The zero-point energy of springs on a graph of six sites and six bonds

Each site has a position x and a momentum p = −i∂/∂x. Enclose the lowest eigenvalue E₀ of
  (a) 2H = Σ pᵢ² + 4x₁² + 4x₂² + 4x₃² + 2x₄² + 2x₅² + 2x₆² + (x₁ − x₂)² + (x₂ − x₃)² + 2(x₃ − x₄)² + (x₃ − x₅)² + (x₄ − x₅)² + (x₅ − x₆)²
  (b) 2H = Σ pᵢ² + 3x₁² + x₂² + 3x₃² + 3x₄² + x₅² + x₆² + (x₁ − x₂)² + (x₂ − x₃)² + (x₃ − x₄)² + (x₃ − x₅)² + (x₄ − x₅)² + (x₅ − x₆)²

Bounds are rounded outwards (lower ones down, upper ones up), and the rounded matrix W has its diagonal lowered where the proof needs it. Percentages come from the rounded numbers as printed.

(a) The potential is xᵀKx/2, with K = [[5, −1, 0, 0, 0, 0], [−1, 6, −1, 0, 0, 0], [0, −1, 8, −2, −1, 0], [0, 0, −2, 5, −1, 0], [0, 0, −1, −1, 5, −1], [0, 0, 0, 0, −1, 3]]. Dropping the springs gives E₀ ≥ 3 + 3√2/2 ≥ 5.1213, and a product of Gaussians gives E₀ ≤ ½Σ√Kᵢᵢ = √2 + √3/2 + 3√5/2 + √6/2 ≤ 6.8591. The exact answer is ½ tr √K, so let W be a rounded, symmetric √K. With A = ∇ + Wx and R = K − W², 2H = A†·A + ΣWᵢᵢ + xᵀRx. If R is diagonally dominant then R ⪰ 0, and ½ tr W is a lower bound. The energy of the state exp(−xᵀWx/2) exceeds that by ¼ tr(RW⁻¹), which is at most (tr R)/(4w) if W ⪰ w > 0.

Take W = [[2.1, −0.2, 0, 0, 0, 0], [−0.2, 2.3, −0.2, 0, 0, 0], [0, −0.2, 2.7, −0.4, −0.2, 0], [0, 0, −0.4, 2, −0.3, 0], [0, 0, −0.2, −0.3, 2, −0.3], [0, 0, 0, 0, −0.3, 1.6]].
Then R = [[0.55, −0.12, −0.04, 0, 0, 0], [−0.12, 0.63, 0, −0.08, −0.04, 0], [−0.04, 0, 0.47, −0.18, −0.18, −0.06], [0, −0.08, −0.18, 0.75, 0.12, −0.09], [0, −0.04, −0.18, 0.12, 0.78, 0.08], [0, 0, −0.06, −0.09, 0.08, 0.35]], whose diagonal dominates by 0.39, 0.39, 0.01, 0.28, 0.36, 0.12. So E₀ ≥ 6.35. Gershgorin's discs give w = 1.2, and E₀ ≤ 6.35 + 3.53/(4·1.2) = 3401/480 ≤ 7.0855, which does not improve on the earlier upper bound.

Take W = [[2.2, −0.22, 0, 0, 0, 0], [−0.22, 2.4, −0.2, −0.02, −0.02, 0], [0, −0.2, 2.74, −0.42, −0.22, −0.02], [0, −0.02, −0.42, 2.16, −0.26, −0.02], [0, −0.02, −0.22, −0.26, 2.16, −0.26], [0, 0, −0.02, −0.02, −0.26, 1.7]].
Then R = [[0.1116, 0.012, −0.044, −0.0044, −0.0044, 0], [0.012, 0.1508, 0.0152, 0.002, 0.042, −0.0096], [−0.044, 0.0152, 0.2272, −0.0036, −0.0404, 0.0232], [−0.0044, 0.002, −0.0036, 0.0896, 0.0252, 0.0012], [−0.0044, 0.042, −0.0404, 0.0252, 0.1504, −0.006], [0, −0.0096, 0.0232, 0.0012, −0.006, 0.0416]], whose diagonal dominates by 0.0468, 0.07, 0.1008, 0.0532, 0.0324, 0.0016. So E₀ ≥ 6.68. Gershgorin's discs give w = 1.4, and E₀ ≤ 6.68 + 0.7712/(4·1.4) ≤ 6.8178.

Hence 6.68 ≤ E₀ ≤ 6.8178, a gap of 8.1% of the upper bound on what the springs add (6.8178 − 5.1213 = 1.6965). Numerically (uncertified) E₀ ≈ 6.7655, so the lower bound has 62% of the slack.

(b) Now K = [[4, −1, 0, 0, 0, 0], [−1, 3, −1, 0, 0, 0], [0, −1, 6, −1, −1, 0], [0, 0, −1, 5, −1, 0], [0, 0, −1, −1, 4, −1], [0, 0, 0, 0, −1, 2]]. Without springs, E₀ ≥ 3/2 + 3√3/2 ≥ 4.0980, and a product of Gaussians gives E₀ ≤ ½Σ√Kᵢᵢ = 2 + √2/2 + √3/2 + √5/2 + √6/2 ≤ 5.9160.

Take W = [[1.9, −0.3, 0, 0, 0, 0], [−0.3, 1.5, −0.2, 0, 0, 0], [0, −0.2, 2.2, −0.2, −0.2, 0], [0, 0, −0.2, 2.1, −0.3, 0], [0, 0, −0.2, −0.3, 1.8, −0.3], [0, 0, 0, 0, −0.3, 1.3]].
Then R = [[0.3, 0.02, −0.06, 0, 0, 0], [0.02, 0.62, −0.26, −0.04, −0.04, 0], [−0.06, −0.26, 1.04, −0.2, −0.26, −0.06], [0, −0.04, −0.2, 0.46, 0.13, −0.09], [0, −0.04, −0.26, 0.13, 0.54, −0.07], [0, 0, −0.06, −0.09, −0.07, 0.22]], whose diagonal dominates by 0.22, 0.26, 0.2, 0, 0.04, 0. So E₀ ≥ 5.4. Gershgorin's discs give w = 1, and E₀ ≤ 5.4 + 3.18/(4·1) = 6.195, which does not improve on the earlier upper bound.

Take W = [[1.9, −0.25, 0, 0, 0, 0], [−0.25, 1.6, −0.25, 0, 0, 0], [0, −0.25, 2.35, −0.25, −0.25, 0], [0, 0, −0.25, 2.15, −0.25, 0], [0, 0, −0.25, −0.25, 1.9, −0.3], [0, 0, 0, 0, −0.3, 1.3]].
Then R = [[0.3275, −0.125, −0.0625, 0, 0, 0], [−0.125, 0.315, −0.0125, −0.0625, −0.0625, 0], [−0.0625, −0.0125, 0.29, 0.0625, 0, −0.075], [0, −0.0625, 0.0625, 0.2525, −0.05, −0.075], [0, −0.0625, 0, −0.05, 0.175, −0.04], [0, 0, −0.075, −0.075, −0.04, 0.22]], whose diagonal dominates by 0.14, 0.0525, 0.0775, 0.0025, 0.0225, 0.03. So E₀ ≥ 5.6. Gershgorin's discs give w = 1, and E₀ ≤ 5.6 + 1.58/(4·1) = 5.995, which does not improve on the earlier upper bound.

Hence 5.6 ≤ E₀ ≤ 5.9160, a gap of 17% of the upper bound on what the springs add (5.916 − 4.098 = 1.818). Numerically E₀ ≈ 5.8107, so the lower bound has 67% of the slack.